Is there a gap in a qubit chain with the moves 001 ↔ 100 and 011 ↔ 101?

Each site of an infinite chain has the states |0⟩, |1⟩, and H = Σhᵢ, where hᵢ acts on 3 consecutive sites as 2P₁ + 2P₂ + (1/2)P₃, with orthogonal projectors on
P₁: |001⟩ − 3|100⟩
P₂: 2|011⟩ − |101⟩
P₃: the span of |010⟩, |110⟩, |111⟩
Bound Δ, the infimum of the positive spectrum over all finite defects and domain walls between zero-energy states.

All bounds are rounded outwards (lower ones down, upper ones up). The percentage width comes from the printed bounds, as does the percentage after “at least”, which is rounded down.

The moves conserve the count N(1). Up to period 3, the repeating pattern on which no term acts is 0.

Upper bounds. H maps a finite defect in such patterns only to other shapes and positions of it, and any positive level among these is at least Δ (z is the Bloch phase per step, tried at ±1). A search of hundreds of defects for low levels gave this example:
- …000 1 000… only hops, in steps of 2. On it 10H = 25 − 6z − 6z⁻¹. At z = 1 this is 13/10.

On 4 sites, h₁+h₂ splits the strings on which it acts into connected classes:
0001 0100: [[2,−6], [−6,23]]/10, characteristic polynomial 10x² − 25x + 1, eigenvalues (25 − 3√65)/20, (25 + 3√65)/20
0010 1000: [[7,−6], [−6,18]]/10, characteristic polynomial 10x² − 25x + 9, eigenvalues (25 − √265)/20, (25 + √265)/20
0011 0101 1001 1100: [[18,−8,−6,0], [−8,9,0,0], [−6,0,20,−6], [0,0,−6,23]]/10, characteristic polynomial 100x⁴ − 700x³ + 1647x² − 1451x + 341, eigenvalues 0.362, 1.39, 2.28, 2.96
0110 1010: [[21,−8], [−8,9]]/10, eigenvalues 1/2, 5/2
0111 1011 1101: [[21,−8,0], [−8,20,−8], [0,−8,9]]/10, characteristic polynomial 100x³ − 500x² + 661x − 186, eigenvalues 0.385, 1.61, 3.01
1110 (and 1 more with this spectrum): 1

On 5 sites, h₁+h₂+h₃ has these lowest classes:
00001 00100 10000: [[2,−6,0], [−6,25,−6], [0,−6,18]]/10, characteristic polynomial 50x³ − 225x² + 232x − 9, eigenvalues 0.0404, 1.51, 2.95
00010 01000: [[7,−6], [−6,23]]/10, eigenvalues 1/2, 5/2
00011 00101 01001 01100 10001 10100: [[18,−8,−6,0,0,0], [−8,11,0,0,−6,0], [−6,0,25,−6,0,0], [0,0,−6,39,0,−8], [0,−6,0,0,20,−6], [0,0,0,−8,−6,27]]/10, eigenvalues 0.349, 1.57, 1.85, 2.80, …
00110 01010 10010 11000: [[23,−8,−6,0], [−8,14,0,0], [−6,0,25,−6], [0,0,−6,23]]/10, characteristic polynomial 1000x⁴ − 8500x³ + 25370x² − 30995x + 12747, eigenvalues 0.859, 1.73, 2.57, 3.35
00111 01011 01101 10011 10101 11001 11100: [[23,−8,0,−6,0,0,0], [−8,25,−8,0,0,0,0], [0,−8,25,0,−8,0,0], [−6,0,0,36,−8,−6,0], [0,0,−8,−8,13,0,0], [0,0,0,−6,0,25,−6], [0,0,0,0,0,−6,28]]/10, eigenvalues 0.576, 1.52, 1.88, 2.39, …
01111 10111 11011 11101: [[26,−8,0,0], [−8,25,−8,0], [0,−8,25,−8], [0,0,−8,14]]/10, characteristic polynomial 100x⁴ − 900x³ + 2797x² − 3488x + 1443, eigenvalues 0.847, 1.65, 2.78, 3.73

A short certificate, checked exactly, is M = 0.92{h₁,h₂} + 0.08{h₂,h₃} + {h₁,h₃} + ΣᵢΣ_P aᵢ(P) g(P) Pᵢ ≥ 0, where h = Σg(P) P:
projector | g | a₁, a₂, a₃ | g − Σa
P₁ | 2 | 0.95, −0.3, 0.43 | 0.92
P₂ | 2 | −0.6, 1, 0.68 | 0.92
P₃ | 1/2 | −1.02, 0.45, 0.15 | 0.92
The anticommutators have total weight 1 at each distance up to 2, as in H², and farther terms commute and have products ≥ 0. So the translates of M add up to at most H² − 0.92H, and Δ ≥ 0.92.

Lower bounds. Let εₘ be the least nonzero level of m consecutive terms with open ends. Terms more than 2 apart commute, so their products are ≥ 0, and ‖h‖ ≤ 2. Squaring the block and adding its translates, as Knabe did, then gives Δ ≥ (mεₘ − 2² × 2)/(m − 2), which no length below makes positive. More flexibly, a semidefinite program makes Σᵢⱼhᵢhⱼ/(m − |i − j|) − γΣhᵢ/m + Y⊗1 − 1⊗Y ≥ 0 on the block, where Y acts on the excited states of m − 1 terms, within each class of strings that they connect. Over all translates Y cancels and only distant products are missing, so H² ≥ γH and Δ ≥ γ.
m | largest matrix | εₘ ≥ | in the class of | unknowns in Y | γ | seconds
3 | 7 | 0.0403 | 00001 | 27 | 1.29999 | 0.04
4 | 13 | 0.0432 | 000001 | – | not run | <0.01
5 | 24 | 0.0432 | 0000001 | – | not run | <0.01
6 | 46 | 0.0434 | 00000001 | – | not run | 0.01
7 | 86 | 0.0434 | 000000001 | – | not run | 0.03
8 | 166 | 0.0434 | 0000000001 | – | not run | 0.06
9 | 314 | 0.0434 | 00000000001 | – | not run | 0.3

What mattered at m = 3. Each version of that inequality is limited by a worst block state (uncertified), whose products at distance 0, 1, … add up to about the best γ, in units of its energy. With Y = 0 it has 9, 52, 39% of its energy on successive terms, whereas Y forces equal shares.
version | % of its energy in the leading parts of h | products by distance | γ
Y = 0 | P₃: 52, P₁: 48 | 1.226, −1.064, −0.693 | none
full | P₁: 62, P₃: 38 | 1.423, 0.615, −0.739 | 1.29999

So 1.29999 ≤ Δ ≤ 13/10, a width of under 0.001% of the upper bound. The level ε₉ ≤ 0.0435, with ≈0, ≈0, ≈0, <1, <1, 5, 2, 73, 20% of its energy on successive terms, lies at least 96% below Δ: the ends put it inside the bulk gap.